A moment bootstrap for the Hubbard model on the simple cubic lattice at n = 3/5

Spin-½ electrons move on an infinite three-dimensional lattice. The bond vectors, in the lattice basis, are (1,0,0), (0,1,0), (0,0,1). Each site has six bonds.

  H = −Σ_bonds t T_ij + Σ_sites U d_i,

with T_ij = Σ_σ (c†_iσ c_jσ + h.c.), n_i = n_i↑ + n_i↓ and d_i = n_i↑ n_i↓. Here t = 1 and U = 12. There are n = 3/5 electrons per site, and e is the ground-state energy per site. Which families of operators raise the lower bound on e most?

Bounds on e are rounded outwards (lower ones down, upper ones up). Gaps and percentages come from the rounded bounds.

For any operators O_a, the matrix ⟨O_a† O_b⟩ is positive semidefinite. The expectation values (moments) of a ground state averaged over the symmetries of H obey this. So the least energy of all symmetric moments that do, and that have the given density, is a lower bound, which a sum of squares certifies. Sites are named by position, so 100 is the site at (1,0,0). The equation of motion
  [c↑(111), H] = −[c↑(011) + c↑(101) + c↑(110) + c↑(112) + c↑(121) + c↑(211)] + 12 n↓(111) c↑(111)
suggests which O to try.

Positive density matrices on single bonds, kept throughout, give e ≥ −3.1417. At that optimum the amplitudes g = ⟨c†_i↑ c_j↑⟩ around a site have Σg² = 6 × 0.2894² ≈ 0.503, above Pauli's limit ⟨n↑⟩(1 − ⟨n↑⟩) = 0.300 × 0.700 ≈ 0.210. Operators are taken from windows: those of radius 0 to 2, counted in bonds, around the sites 000 001 hold 2, 12 and 38 sites. Taking as O every c_i and c†_i in the largest window gives −1.8881. That optimum has Σg² = 6 × 0.15734² ≈ 0.149. The site is empty, spin up, spin down or doubly occupied with probabilities 0.400, 0.300, 0.300 and 0, for which Cauchy–Schwarz allows 0.300(√0.400 + √0)² ≈ 0.120, so no state has these moments. Adding b_iσ = (2n_i,−σ − 1)c_iσ gives −1.5618. With windows of radius 0, 1 and 2 this bound is −3.1417, −1.6543 and −1.5618.

Upper bounds come from trial states. Uncorrelated sites, filled at random so as to minimize just the on-site terms, have energy 0. A Hartree–Fock state (local spins up to 0.30, a net spin of 0.30 per site) gives e ≤ −0.9664. Separate rods holding 2/3 of the bonds, in matrix-product states of bond dimension 120, give e ≤ −0.9541. A gap is the distance from a lower bound to −0.9664, relative to the energy 0.9664 gained over the uncorrelated sites.

Each round now tries every remaining family and keeps the best. One-site operators fill the window of radius 2, and the others that of radius 1, which has 15 bonds. Here a pair i, j is a bond; l is two bonds from i; ñ_i = n_i − 1; S is the spin. Adjoints and all spin components are included. The 4-site ρ is the density matrix of the sites 000 001 010 011. A ground state also has ⟨[H, O]⟩ = 0, which is tried for number-conserving O of low degree whose equation needs no new moments. Each entry is the rise of the rounded lower bound, in percent of the distance 0.5954 from −1.5618 to the upper bound, and 0 stands for anything under 0.05.
family | new moments at first | round 1 | round 2 | round 3 | round 4 | round 5 | round 6
{n_i, n_i², S_i, c†_i c_j} | 125 | 0 | 0 | 0 | 0.1 | 0.1 | 0
{c_i c_i, c_i c_j} | 44 | 0 | 0 | 0 | 0 | 0 | 0
ñ_i c_j | 75 | 6.7 | 1.5 | 1.3 | kept | kept | kept
S_i c_j | 93 | 15.4 | kept | kept | kept | kept | kept
c†_i c_j c_j | 75 | 0.2 | 0.3 | 0.3 | 0.2 | kept | kept
S_i S_j | 24 | 0 | 0 | 0 | 0 | 0 | 0
c†_i c_l | 103 | 0 | 0 | 0 | 0 | 0 | 0
S_i c_l | 248 | 0.5 | 1.5 | kept | kept | kept | kept
4-site ρ | 162 | 0.2 | 0 | 0.1 | 0.1 | 0.2 | kept
⟨[H, O]⟩ = 0 | 0 | no equations | no equations | no equations | no equations | 0.1 | 0.1
Once S_i c_j is in, the gain from S_i c_l grows from 0.5% to 1.5%. Most of what ñ_i c_j offered in round 1 is also supplied by S_i c_j.

In the ladder each row adds to those above it. The last columns are some uncertified means at one optimum. Sums and limits use their unrounded values.
added | moments | largest matrix | seconds for this solve alone | lower bound | gap | d_i | T_ij | S_i·S_j | Σg² | its Cauchy–Schwarz limit
bonds only | 10 | 4 | <0.1 | −3.1417 | 225% | 0.028 | 1.158 | −0.109 | 0.503 | 0.183
c_i | 24 | 38 | <0.1 | −1.8881 | 95% | 0.000 | 0.629 | −0.065 | 0.149 | 0.120
b_i | 52 | 76 | 0.1 | −1.5618 | 62% | 0.004 | 0.536 | −0.259 | 0.108 | 0.144
S_i c_j | 145 | 106 | 0.4 | −1.4701 | 52% | 0.012 | 0.538 | −0.054 | 0.109 | 0.163
S_i c_l | 454 | 166 | 3 | −1.4610 | 51% | 0.012 | 0.536 | −0.049 | 0.108 | 0.163
ñ_i c_j | 601 | 196 | 6 | −1.4535 | 50% | 0.013 | 0.535 | −0.049 | 0.107 | 0.164
c†_i c_j c_j | 768 | 226 | 10 | −1.4522 | 50% | 0.013 | 0.534 | −0.049 | 0.107 | 0.164
4-site ρ | 892 | 226 | 11 | −1.4513 | 50% | 0.013 | 0.534 | −0.048 | 0.107 | 0.164
⟨[H, O]⟩ = 0 | 892 | 226 | 12 | −1.4506 | 50% | 0.013 | 0.537 | −0.048 | 0.108 | 0.165
all the others at once | 1238 | 226 | 16 | −1.4502 | 50% | 0.013 | 0.537 | −0.047 | 0.108 | 0.165
A spin with six neighbours has Σ_j S_i·S_j ≥ −2. In the row 'b_i', a site holds a spin with probability 0.592, which allows −1.184, yet the sum is −1.552. The later rows respect this to 0.01.

From the bound −1.4506 after round 6, leaving out c_i costs 0.2642; b_i costs 0.1122; S_i c_j costs 0.0549; S_i c_l costs 0.0084; ñ_i c_j costs 0.0058; c†_i c_j c_j costs 0.0021; 4-site ρ costs 0.0009; ⟨[H, O]⟩ = 0 costs 0.0007.

The gap 0.4838 of the best bound splits among the terms of H by the difference of their uncertified means:
term | coefficient per site | mean in the bound | in the best trial state | part of the gap
d_i | 12 | 0.01328 | 0.00000 | −0.159
T_ij | −3 | 0.53650 | 0.32215 | 0.643

Result: −1.4502 ≤ e ≤ −0.9664, a gap of 50%.